Which occupied and virtual blocks of T1 and T2 matter: 10 electrons in 8 orbitals of dimethyl peroxide with its O3–C4 bond stretched to 2.60 Å

Dimethyl peroxide (C₂H₆O₂, SMILES COOC, with its heavy atoms numbered from the left), with its O3–C4 bond stretched from 1.40 to 2.60 Å. Bond lengths in Å: O2–O3 1.42; C4–H10 1.10. We keep 10 electrons in 8 localized RHF/6-31G orbitals, and freeze the other 24. Filled in the mean field: 1 = σ(O3–C4), 2 = σ(O2–O3), 3 = σ(C4–H10), 4 = p(O2), 5 = p(O3). Empty: 6 = σ*(O2–O3), 7 = σ*(O3–C4), 8 = σ*(C4–H10).

H = Σ h_pq E_pq + ½ Σ (pq|rs)(E_pq E_rs − δ_qr E_ps), where E_pq = a_p†a_q + b_p†b_q, and a and b annihilate up and down electrons. Our bounds are for this finite model, defined by these rounded integrals, with h_pq = h_qp, (pq|rs) = (qp|rs) = (rs|pq) and all others zero. Repulsion integrals under 12 were replaced by their mean field. All energies are in millihartree.
h11 = −4039, h22 = −4919, h33 = −2982, h44 = −3900, h55 = −4452, h66 = −4268, h77 = −3217, h88 = −2075, h12 = −168, h13 = −28, h14 = 197, h15 = −3, h16 = 25, h17 = −733, h18 = 44, h23 = −1, h24 = −10, h25 = 1, h26 = 245, h27 = 68, h34 = 1, h35 = 3, h37 = 58, h38 = −139, h45 = −29, h47 = −92, h67 = 20, h68 = 4, h78 = 137
(11|11) = 549, (11|22) = 446, (11|33) = 262, (11|44) = 289, (11|55) = 566, (11|66) = 476, (11|77) = 419, (11|88) = 254, (22|22) = 722, (22|33) = 167, (22|44) = 571, (22|55) = 549, (22|66) = 693, (22|77) = 306, (22|88) = 163, (33|33) = 693, (33|44) = 158, (33|55) = 180, (33|66) = 167, (33|77) = 412, (33|88) = 636, (44|44) = 753, (44|55) = 328, (44|66) = 552, (44|77) = 236, (44|88) = 154, (55|55) = 792, (55|66) = 594, (55|77) = 364, (55|88) = 177, (66|66) = 714, (66|77) = 321, (66|88) = 164, (77|77) = 493, (77|88) = 398, (88|88) = 635
(12|12) = 20, (15|15) = 30, (16|16) = 20, (17|17) = 164, (24|24) = 34, (25|25) = 27, (26|26) = 225, (37|37) = 31, (38|38) = 159, (46|46) = 25, (47|47) = 24, (56|56) = 28, (57|57) = 12, (78|78) = 22
(11|12) = 16, (11|13) = 12, (11|14) = −16, (11|17) = 130, (11|18) = −13, (11|26) = −131, (11|37) = −17, (11|38) = 40, (11|47) = −17, (11|78) = −15, (22|12) = 26, (22|14) = −31, (22|16) = −13, (22|17) = 147, (22|18) = −14, (22|26) = 25, (22|27) = −22, (22|38) = 13, (22|47) = 47, (22|78) = −14, (33|14) = 21, (33|17) = −117, (33|18) = 24, (33|26) = −13, (33|27) = 17, (33|47) = −43, (44|12) = 14, (44|14) = −17, (44|17) = 62, (44|26) = 180, (44|27) = −18, (44|47) = 93, (55|12) = 17, (55|14) = −29, (55|17) = 210, (55|18) = −20, (55|26) = −181, (55|27) = −16, (55|37) = −12, (55|38) = 17, (55|78) = −16, (66|12) = 22, (66|14) = −29, (66|17) = 167, (66|18) = −15, (66|26) = −12, (66|27) = −22, (66|38) = 14, (66|47) = 45, (66|78) = −15, (77|17) = −41, (77|26) = −63, (77|27) = 12, (77|37) = −12, (77|38) = 94, (77|47) = −41, (88|14) = 20, (88|17) = −111, (88|18) = 23, (88|26) = −13, (88|27) = 16, (88|38) = −25, (88|47) = −41
(12|16) = −19, (12|17) = 12, (12|67) = −12, (13|37) = −16, (13|38) = 13, (14|17) = −25, (15|57) = 18, (16|67) = 13, (17|18) = −13, (17|26) = −70, (17|27) = −14, (17|38) = −37, (17|47) = 20, (24|46) = 26, (25|56) = −26, (26|47) = 41, (26|67) = −12, (37|78) = 23, (38|47) = −14

We want the energy E of the lowest singlet to within 0.4, using only some blocks of the three-index conditions. A block takes each factor from one class of the mean field's orbitals: occupied (o), {1,2,3,4,5}; virtual (v), {6,7,8}. The variational 2-RDM (two-electron reduced density matrix) lower bound, or bootstrap, is a semidefinite program. Its unknowns are the one- and two-body moments (expectation values), and it minimizes ⟨H⟩ under conditions that the true state meets. The moments that it finds, the minimizer, need not be those of any state. They can be taken real, and averaged over spin rotations. We start with the sum rules ⟨N⟩ = 10, ⟨E_pq N⟩ = 10⟨E_pq⟩ and ⟨S²⟩ = 0, and with ⟨O†O⟩ ≥ 0 for every O that removes two electrons (the P condition), adds two (Q) or moves one (G). At each step we try further conditions, shortlist them, and from that list keep the cheapest that meets the target, or else the cheapest that gains at least nine tenths as much as the best. A new block can be a matrix of its own, or share one with other blocks, which adds the entries between them. If it joins the last matrix that we kept, we count only the rise in cost.

For orbital 1, say, α1 = a1†a1, β1 = b1†b1, α1′ = 1 − α1, n1 = E11, m1 = 2 − n1, and S1 is its spin. A configuration lists the number of electrons in each orbital. The upper bound comes from a trial state, here the lowest singlet eigenvector, at −23370.379. Its main configurations, with their weights rounded down, are 22222000 75.9%, 02222020 10.3%, 12222010 4.4%, 12212020 1.9%, 22212010 1.3%, 20222200 1.3%. Numbers are computed in floating point unless they are called proved. Proved bounds are rounded outwards. Unproved energies and gains can be off by 1 in their last digit, as we round them so that they add up. Working uses the printed numbers, an expectation value given without working uses the unrounded moments, and a 0 may be a small number rounded.

Step 1. P, Q and G give −23379.184, which leaves a gap of 8.805. We show a few of the moments, rounded, in units of 10⁻⁴. We mostly pick ones that differ a lot from the trial state's, or that a test below depends on.
moment | meaning | trial state | minimizer
m1m3 | holes in σ(O3–C4) times holes in σ(C4–H10) | 82 | 375
m1n6 | holes in σ(O3–C4) times electrons in σ*(O2–O3) | 218 | 567
m3n7 | holes in σ(C4–H10) times electrons in σ*(O3–C4) | 115 | 445
m3n8 | holes in σ(C4–H10) times electrons in σ*(C4–H10) | 367 | 471
n6n7 | electrons in σ*(O2–O3) times electrons in σ*(O3–C4) | 289 | 712
E83² | a pair from σ(C4–H10) to σ*(C4–H10) | −1804 | −1969
E61E72 | electrons from σ(O3–C4) to σ*(O2–O3) and from σ(O2–O3) to σ*(O3–C4) | −271 | 72
Against the trial state, the minimizer changes the terms of H that move no electrons by +2.88. Among the others, it saves most on moving two electrons from σ(O3–C4) and σ(O2–O3) to σ*(O2–O3) and σ*(O3–C4) (−3.32), then a pair from σ(C4–H10) to σ*(C4–H10) (−2.62), then a pair from σ(O2–O3) to σ*(O2–O3) (−2.11).
With K = n6 + n7 + n8 electrons excited, ⟨K(K − 1)⟩/⟨K⟩ would be 1 for double excitations alone. It is 0.96 in the trial state and 1.24 in the minimizer, whose excitations come in larger bunches.

To find the numbered tests, we scan thousands of simple three-index inequalities at the minimizer, and pick a few that it breaks, favouring short ones with a large estimated gain.

Erdahl's T1 condition is ⟨O†O + OO†⟩ ≥ 0 for any sum O of products of three annihilators. The three-body terms cancel.
(1) This tests the spins and occupations of σ(C4–H10), σ*(O3–C4) and σ*(C4–H10) with the T1 operators u = a3a7b8 and v = a3b7a8, writing (u,v) for ⟨u†v + vu†⟩.
(u,u) = ⟨α3α7β8 + α3′α7′β8′⟩ = ⟨α3′ − α3′α7 − α3′β8 + α7β8⟩ = 135 − 107 − 111 + 65 = −18, which is already impossible
(v,v) = ⟨α3β7α8 + α3′β7′α8′⟩ = ⟨α3′ − α3′β7 − α3′α8 + β7α8⟩ = 135 − 116 − 125 + 65 = −41, which is already impossible
(u,v) = ⟨−a7†b8†b7a8⟩ = −36
For O = u + v, (O,O) = −18 + (−41) + 2(−36) = −131, which is impossible. The trial state gives 15.5.

T2 is like T1, but for products of a creator followed by two annihilators.
(2) This tests the amplitude for moving an electron from σ(O3–C4) to σ*(C4–H10) with the T2 operators u = b1†a3a8 and v = b7†a3a7.
(u,u) = ⟨β1′α3α8 + β1α3′α8′⟩ = ⟨α3′ − β1′α3′ + β1′α8 − α3′α8⟩ = 135 − 97 + 47 − 125 = −40, which is already impossible
(v,v) = ⟨α3α7β7′ + α3′α7′β7⟩ = ⟨α7 − α3′α7 + α3′β7 − α7β7⟩ = 1787 − 107 + 116 − 1382 = 414
(u,v) = ⟨−a8†b7†b1a7⟩ = 94
For O = 5u − v, (O,O) = 25(−40) + 414 − 10(94) = −1526, which is impossible. The trial state gives 181.

A condition's cost is its number of Lagrange multipliers: one for an equation or inequality, and r(r + 1)/2 for each spin block with r rows, which makes 6304 for P, Q and G. Its least eigenvalue is that of its matrix at the current minimizer, in the moments' units, with a row for each distinct product of operators. Its gain is the rise in the bound when we add it and solve again.
condition | cost | least eigenvalue | gain
T1 on ooo | 875 | 7745 | 0.000
T1 on oov | 3315 | −90 | 1.117
T1 on ovv | 1155 | −72 | 1.493
T1 on vvv | 37 | 7734 | 0.000
T2 on o†oo | 9150 | −17 | 0.029
T2 on o†ov | 14175 | −79 | 2.297
T2 on o†vv | 1155 | 7656 | 0.000
T2 on v†oo | 3315 | 7662 | 0.000
T2 on v†ov | 5130 | −79 | 1.139
T2 on v†vv | 423 | −1.3 | 0.000
We keep T2 on o†ov, and the gap falls to 6.508.

Step 2.
moment | meaning | trial state | minimizer
n6 | electrons in σ*(O2–O3) | 515 | 644
m2n6 | holes in σ(O2–O3) times electrons in σ*(O2–O3) | 828 | 924
m3n7 | holes in σ(C4–H10) times electrons in σ*(O3–C4) | 115 | 324
n6n7 | electrons in σ*(O2–O3) times electrons in σ*(O3–C4) | 289 | 513
E71E62 | electrons from σ(O3–C4) to σ*(O3–C4) and from σ(O2–O3) to σ*(O2–O3) | 1196 | 1448
⟨K(K − 1)⟩/⟨K⟩ is 1.14, against 0.96 in the trial state.

(3) This tests the amplitude for moving two electrons from σ(O3–C4) and σ(O2–O3) to σ*(O3–C4) with the T2 operators u = b7†a2a6, v = b6†a2a7 and w = b1†a6a7.
(u,u) = ⟨α2α6β7′ + α2′α6′β7⟩ = ⟨α6 − α2′α6 + α2′β7 − α6β7⟩ = 322 − 268 + 99 − 146 = 7
(v,v) = ⟨α2β6′α7 + α2′β6α7′⟩ = ⟨α7 + α2′β6 − α2′α7 − β6α7⟩ = 1829 + 195 − 93 − 146 = 1785
(w,w) = ⟨β1′α6α7 + β1α6′α7′⟩ = ⟨1 − β1′ − α6 − α7 + β1′α6 + β1′α7 + α6α7⟩ = 10000 − 1526 − 322 − 1829 + 112 + 1239 + 110 = 7784
(u,v) = ⟨−a7†b7†b6a6⟩ = −162
(u,w) = ⟨a7†b7†b1a2⟩ = 346
(v,w) = ⟨−a6†b6†b1a2⟩ = −24
For O = 20u + 2v − w, (O,O) = 400(7) + 4(1785) + 7784 + 80(−162) − 40(346) − 4(−24) = −8980, which is impossible. The trial state gives 9389.

(4) This tests the amplitude for moving an electron from σ(O3–C4) to σ*(O3–C4) with the T1 operators u = a3b7a8, v = b1a3a8 and w = a3a7b8.
(u,u) = ⟨α3β7α8 + α3′β7′α8′⟩ = ⟨α3′ − α3′β7 − α3′α8 + β7α8⟩ = 129 − 82 − 116 + 84 = 15
(v,v) = ⟨β1α3α8 + β1′α3′α8′⟩ = ⟨α8 + β1′α3′ − β1′α8 − α3′α8⟩ = 140 + 57 − 66 − 116 = 15
(w,w) = ⟨α3α7β8 + α3′α7′β8′⟩ = ⟨α3′ − α3′α7 − α3′β8 + α7β8⟩ = 129 − 80 − 99 + 84 = 34
(u,v) = ⟨b7†b1α3′ − b7†b1α8⟩ = −4 − 8 = −12
(u,w) = ⟨−a7†b8†b7a8⟩ = −30
(v,w) = ⟨a7†b8†b1a8⟩ = −2
For O = 2u + v + w, (O,O) = 4(15) + 15 + 34 + 4(−12) + 4(−30) + 2(−2) = −63, which is impossible. The trial state gives 17.9.

From here on we list a block on its own only if its least eigenvalue is negative, and among the six lowest for single blocks. We try only a few shared matrices: up to five that add a block to the last matrix that we kept and, from step 3, up to two that pair new blocks of the other type, T1 or T2. Where there are more to choose from, we compare their least eigenvalues, and favour low ones. We solve with 14 conditions, and list 9.
condition | cost | least eigenvalue | gain
T1 on oov | 3315 | −14 | 0.076
T1 on ovv | 1155 | −15 | 0.118
T2 on v†ov | 5130 | −29 | 0.287
T2 on v†vv | 423 | −11 | 0.007
T2 on o†ov and o†oo in one matrix | 31650 | −35 | 0.633
T2 on o†ov and o†vv in one matrix | 9030 | −13 | 0.241
T2 on o†ov and v†oo in one matrix | 16815 | −24 | 0.721
T2 on o†ov and v†ov in one matrix | 22005 | −54 | 1.579
T2 on o†ov and v†vv in one matrix | 5148 | −28 | 0.457
The last addition has cut the gain of T1 on oov from 1.117 to 0.076. We keep T2 on o†ov and v†ov in one matrix, and the gap falls to 4.929.

Step 3.
moment | meaning | trial state | minimizer
n6 | electrons in σ*(O2–O3) | 515 | 619
m3n6 | holes in σ(C4–H10) times electrons in σ*(O2–O3) | 11 | 126
m3n7 | holes in σ(C4–H10) times electrons in σ*(O3–C4) | 115 | 260
m3n8 | holes in σ(C4–H10) times electrons in σ*(C4–H10) | 367 | 404
E71E62 | electrons from σ(O3–C4) to σ*(O3–C4) and from σ(O2–O3) to σ*(O2–O3) | 1196 | 1446

(5) This tests a diagonal element of T1 on σ(C4–H10), σ*(O3–C4) and σ*(C4–H10), with u = a3a7a8.
(u,u) = ⟨α3α7α8 + α3′α7′α8′⟩ = ⟨α3′ − α3′α7 − α3′α8 + α7α8⟩ = 124 − 64 − 110 + 40 = −10, which is impossible. The trial state gives 0.1.

We solve with 14 conditions, and list 8.
condition | cost | least eigenvalue | gain
T1 on oov | 3315 | −3.0 | 0.003
T1 on ovv | 1155 | −10 | 0.136
T2 on o†ov, v†ov and o†oo in one matrix | 45150 | −28 | 1.178
T2 on o†ov, v†ov and o†vv in one matrix | 13755 | −13 | 0.439
T2 on o†ov, v†ov and v†oo in one matrix | 24915 | −23 | 0.973
T2 on o†ov, v†ov and v†vv in one matrix | 7983 | −22 | 0.538
T1 on oov and ovv in one matrix | 8295 | −18 | 0.756
T1 on ooo and ovv in one matrix | 3980 | −18 | 0.402
We keep T2 on o†ov, v†ov and o†oo in one matrix, and the gap falls to 3.751.

Step 4. The unit is now 10⁻⁵.
moment | meaning | trial state | minimizer
n6 | electrons in σ*(O2–O3) | 5145 | 6044
m3n7 | holes in σ(C4–H10) times electrons in σ*(O3–C4) | 1150 | 1922
m3n8 | holes in σ(C4–H10) times electrons in σ*(C4–H10) | 3668 | 3942
S6·S7 | spin correlation of σ*(O2–O3) and σ*(O3–C4) | −172 | −374
E71E62 | electrons from σ(O3–C4) to σ*(O3–C4) and from σ(O2–O3) to σ*(O2–O3) | 11957 | 13754
Against the trial state, the minimizer changes the terms of H that move no electrons by +7.78. Among the others, it saves most on moving two electrons from σ(O3–C4) and σ(O2–O3) to σ*(O2–O3) and σ*(O3–C4) (−2.51), then an electron from σ(O2–O3) to σ*(O2–O3) (−1.83), then an electron from σ(O3–C4) to σ*(O3–C4) (−1.48).

(6) This tests the amplitude for moving an electron from σ(O3–C4) to σ*(O3–C4) with the T1 operators u = a3a7a8 and v = a1a3a8.
(u,u) = ⟨α3α7α8 + α3′α7′α8′⟩ = ⟨α3′ − α3′α7 − α3′α8 + α7α8⟩ = 1203 − 479 − 1077 + 311 = −42, which is already impossible
(v,v) = ⟨α1α3α8 + α1′α3′α8′⟩ = ⟨α8 + α1′α3′ − α1′α8 − α3′α8⟩ = 1312 + 202 − 378 − 1077 = 59
(u,v) = ⟨a7†a1α3′ − a7†a1α8⟩ = 20 − 69 = −49
For O = 2u + v, (O,O) = 4(−42) + 59 + 4(−49) = −305, which is impossible. The trial state gives 23.6.

We solve with 12 conditions, and list 6.
condition | cost | least eigenvalue | gain
T1 on ovv | 1155 | −44 | 0.038
T2 on o†ov, v†ov, o†oo and o†vv in one matrix | 20130 | −196 | 1.685
T2 on o†ov, v†ov, o†oo and v†oo in one matrix | 35790 | −247 | 1.547
T2 on o†ov, v†ov, o†oo and v†vv in one matrix | 11808 | −162 | 0.436
T1 on ooo and ovv in one matrix | 3980 | −149 | 0.249
T1 on oov and ovv in one matrix | 8295 | −98 | 0.311
We keep T2 on o†ov, v†ov, o†oo and o†vv in one matrix, and the gap falls to 2.066.

Step 5. The unit is now 10⁻⁴.
moment | meaning | trial state | minimizer
m4 | holes in p(O2) | 474 | 524
m5 | holes in p(O3) | 73 | 102
n6 | electrons in σ*(O2–O3) | 515 | 567
E71 | an electron from σ(O3–C4) to σ*(O3–C4) | −1434 | −1386
E71E62 | electrons from σ(O3–C4) to σ*(O3–C4) and from σ(O2–O3) to σ*(O2–O3) | 1196 | 1293

We solve with 10 conditions, and list 5.
condition | cost | least eigenvalue | gain
T1 on ovv | 1155 | −2.4 | 0.025
T2 on o†ov, v†ov, o†oo, o†vv and v†oo in one matrix | 39615 | −10 | 0.899
T2 on o†ov, v†ov, o†oo, o†vv and v†vv in one matrix | 13158 | −13 | 0.873
T1 on ooo and ovv in one matrix | 3980 | −5.8 | 0.076
T1 on oov and ovv in one matrix | 8295 | −5.7 | 0.205
We keep T2 on o†ov, v†ov, o†oo, o†vv and v†vv in one matrix, and the gap falls to 1.193.

Step 6.
moment | meaning | trial state | minimizer
m5 | holes in p(O3) | 73 | 92
n6 | electrons in σ*(O2–O3) | 515 | 548
S6·S7 | spin correlation of σ*(O2–O3) and σ*(O3–C4) | −17 | −29
E62 | an electron from σ(O2–O3) to σ*(O2–O3) | −338 | −333
E71E62 | electrons from σ(O3–C4) to σ*(O3–C4) and from σ(O2–O3) to σ*(O2–O3) | 1196 | 1258

We solve with 8 conditions, and list 4.
condition | cost | least eigenvalue | gain
T1 on ovv | 1155 | −0.86 | 0.005
T2 on o†ov, v†ov, o†oo, o†vv, v†vv and v†oo in one matrix | 41910 | −6.5 | 0.655
T1 on ooo and ovv in one matrix | 3980 | −4.8 | 0.053
T1 on oov and ovv in one matrix | 8295 | −1.5 | 0.016
We keep T2 on o†ov, v†ov, o†oo, o†vv, v†vv and v†oo in one matrix, and the gap falls to 0.538.

In one more step we solve with 6 conditions, but the one that we would keep narrows the gap by under 1%. We stop without it.

T2′ extends T2 by letting each of its two squares add its own single annihilators, on any of the same orbitals, to O.
These six additions cost 156528, and fall short of the target. For comparison, P, Q and G would leave 3.666 with all of T1 at a cost of 15792, or 0.538 with all of T2′ at a cost of 164856.

For the conditions that we kept, the Lagrange multipliers write H as a constant plus terms with nonnegative expectation values (a sum-of-squares certificate, too long to print). Rounding them and the trial state, checking in exact arithmetic and rounding the result outwards proves −23370.918 ≤ E ≤ −23370.379.
Evaluating the certificate in the trial state shows where the remaining gap is, rounded so as to add up: 0.026 in Q, 0.180 in G and 0.332 in T2 on o†ov, v†ov, o†oo, o†vv, v†vv and v†oo in one matrix. The other condition has under 0.001.